Ising chain, with J₁, J₂, J₃ and h

An infinite chain has spins σ = ±1. The energy is the sum over i of w = J₁σᵢ₋₁σᵢ + J₂σᵢ₋₂σᵢ + J₃σᵢ₋₃σᵢ − hσᵢ. Bound the least energy per site, E₀, over all sequences, for (J₁, J₂, J₃, h) = (−3, 3, 3, 4), (3, 2, 1, 4) and (6, 5, 2, 4).

A sequence is a walk v → v′ on 8 states, the last three symbols, and w(x) is the cost of appending x. For any function u, u(v′) − u(v) telescopes, so E₀ ≥ min [w + u(v′) − u(v)] over all steps. Any cycle's mean cost is an upper bound, and the best u reaches the minimum mean cycle.

For (−3, 3, 3, 4), no step is cheaper than appending + to −−+, so E₀ ≥ −3 − 3 − 3 − 4 = −13. Howard's policy iteration chooses one step p from each state, at first the cheapest. It keeps the best cycle, reroutes the states that miss it, and solves u(v) = w − (cycle mean) + u(v′) along p. The next round takes the steps of least w + u(v′). The table gives each round's p, after rerouting, and its u.

v | w(+) | w(−) | p₁ | u₁ | p₂ | u₂ | p₃ | u₃
+++ | −1 | 1 | + | 0 | − | 22/5 | − | 0
++− | 5 | −5 | − | −22 | − | 0 | − | −6
+−+ | −7 | 7 | + | −12 | + | 34/5 | + | −4
+−− | −1 | 1 | + | −18 | − | 8/5 | − | −6
−++ | −7 | 7 | + | −6 | − | 52/5 | + | −2
−+− | −1 | 1 | + | −12 | − | 6 | − | 0
−−+ | −13 | 13 | + | −18 | + | 4/5 | + | −10
−−− | −7 | 7 | + | −24 | + | −14/5 | + | −12

Gaps are relative to the full range of the energy per site, from the minimum to the maximum mean cycle, 12.
Round 1: repeating (+) gives E₀ ≤ −1. The worst step, +++ → ++−, gives E₀ ≥ 1 − 22 = −21, a gap of 167%.
Round 2: repeating (−−++−) gives E₀ ≤ −17/5. The worst step, −++ → +++, gives E₀ ≥ −7 + 22/5 − 52/5 = −13, a gap of 80%.
Round 3: repeating (−−−+++) gives E₀ ≤ −5. Take u = u₃. Then no excess Δ = w + u(v′) − u(v) + 5 is negative:

v | u | Δ(+) | Δ(−)
+++ | 0 | 4 | 0
++− | −6 | 12 | 0
+−+ | −4 | 0 | 16
+−− | −6 | 0 | 0
−++ | −2 | 0 | 8
−+− | 0 | 0 | 0
−−+ | −10 | 0 | 28
−−− | −12 | 0 | 12

Δ vanishes along +−− → −−+ → −++ → +++ → ++− → +−−, which repeats (+++−−), so E₀ = (J₁ − 3J₂ − 3J₃ − h)/5 = −5. Other cycles, such as (+++−−−), have no excess either. In all, 7 steps on 6 states lie on such cycles. The largest eigenvalue of their adjacency matrix is the root 1.1347 of x⁶ − x − 1, whose logarithm, 0.126, is the residual entropy per site. Now vary h ≥ 0 alone. As E₀ is concave, certificates at the crossings and limits (not shown) prove the whole table.

a ground state | E₀ | range
(+++−−−) | −5 | 0 ≤ h ≤ 4
(+++−−) | (−21 − h)/5 | 4 ≤ h ≤ 9
(+) | 3 − h | h ≥ 9

For (3, 2, 1, 4), no step is cheaper than appending + to −−−, so E₀ ≥ −3 − 2 − 1 − 4 = −10.

v | w(+) | w(−) | p₁ | u₁
+++ | 2 | −2 | − | 0
++− | −4 | 4 | + | 0
+−+ | −2 | 2 | + | 2
+−− | −8 | 8 | + | −6
−++ | 0 | 0 | + | 2
−+− | −6 | 6 | + | −2
−−+ | −4 | 4 | + | 0
−−− | −10 | 10 | + | −8

Round 1: repeating (−+++) gives E₀ ≤ −2. Take u = u₁. Then no excess Δ = w + u(v′) − u(v) + 2 is negative:

v | u | Δ(+) | Δ(−)
+++ | 0 | 4 | 0
++− | 0 | 0 | 0
+−+ | 2 | 0 | 0
+−− | −6 | 0 | 8
−++ | 2 | 0 | 0
−+− | −2 | 0 | 4
−−+ | 0 | 0 | 4
−−− | −8 | 0 | 12

Δ vanishes along −+− → +−+ → −+−, which repeats (+−), so E₀ = J₂ − J₁ − J₃ = −2. Other cycles, such as (++−), (+++−) and (++−−), have no excess either. In all, 10 steps on 7 states lie on such cycles. The largest eigenvalue of their adjacency matrix is the root 1.5636 of x⁶ − x⁵ − x³ − x² + 1, whose logarithm, 0.447, is the residual entropy per site. Now vary h ≥ 0 alone.

a ground state | E₀ | range
(+−) | −2 | 0 ≤ h ≤ 4
(+++−) | −h/2 | 4 ≤ h ≤ 12
(+) | 6 − h | h ≥ 12

For (6, 5, 2, 4), no step is cheaper than appending + to −−−, so E₀ ≥ −6 − 5 − 2 − 4 = −17.

v | w(+) | w(−) | p₁ | u₁ | p₂ | u₂
+++ | 9 | −9 | − | −6 | − | −4
++− | −3 | 3 | + | 0 | − | 0
+−+ | −1 | 1 | + | 0 | + | 4
+−− | −13 | 13 | + | −14 | + | −8
−++ | 5 | −5 | − | −2 | − | 0
−+− | −7 | 7 | + | −4 | + | 2
−−+ | −5 | 5 | + | −4 | + | 0
−−− | −17 | 17 | + | −18 | + | −12

Gaps are relative to the full range, 22.
Round 1: repeating (++−) gives E₀ ≤ −3. The worst step, ++− → +−−, gives E₀ ≥ 3 − 14 = −11, a gap of 36%.
Round 2: repeating (−++−) gives E₀ ≤ −5. Take u = u₂. Then no excess Δ = w + u(v′) − u(v) + 5 is negative:

v | u | Δ(+) | Δ(−)
+++ | −4 | 14 | 0
++− | 0 | 6 | 0
+−+ | 4 | 0 | 4
+−− | −8 | 0 | 14
−++ | 0 | 6 | 0
−+− | 2 | 0 | 2
−−+ | 0 | 0 | 12
−−− | −12 | 0 | 22

Δ vanishes along +−− → −−+ → −++ → ++− → +−−, which repeats (++−−), so E₀ = −J₂ = −5. No other cycle ties. A cheapest fault, …(++−−) +++−− (++−−)…, pays 6 on −++ → +++. Now vary h ≥ 0 alone.

a ground state | E₀ | range
(++−−) | −5 | 0 ≤ h ≤ 10
(+++−) | −h/2 | 10 ≤ h ≤ 26
(+) | 13 − h | h ≥ 26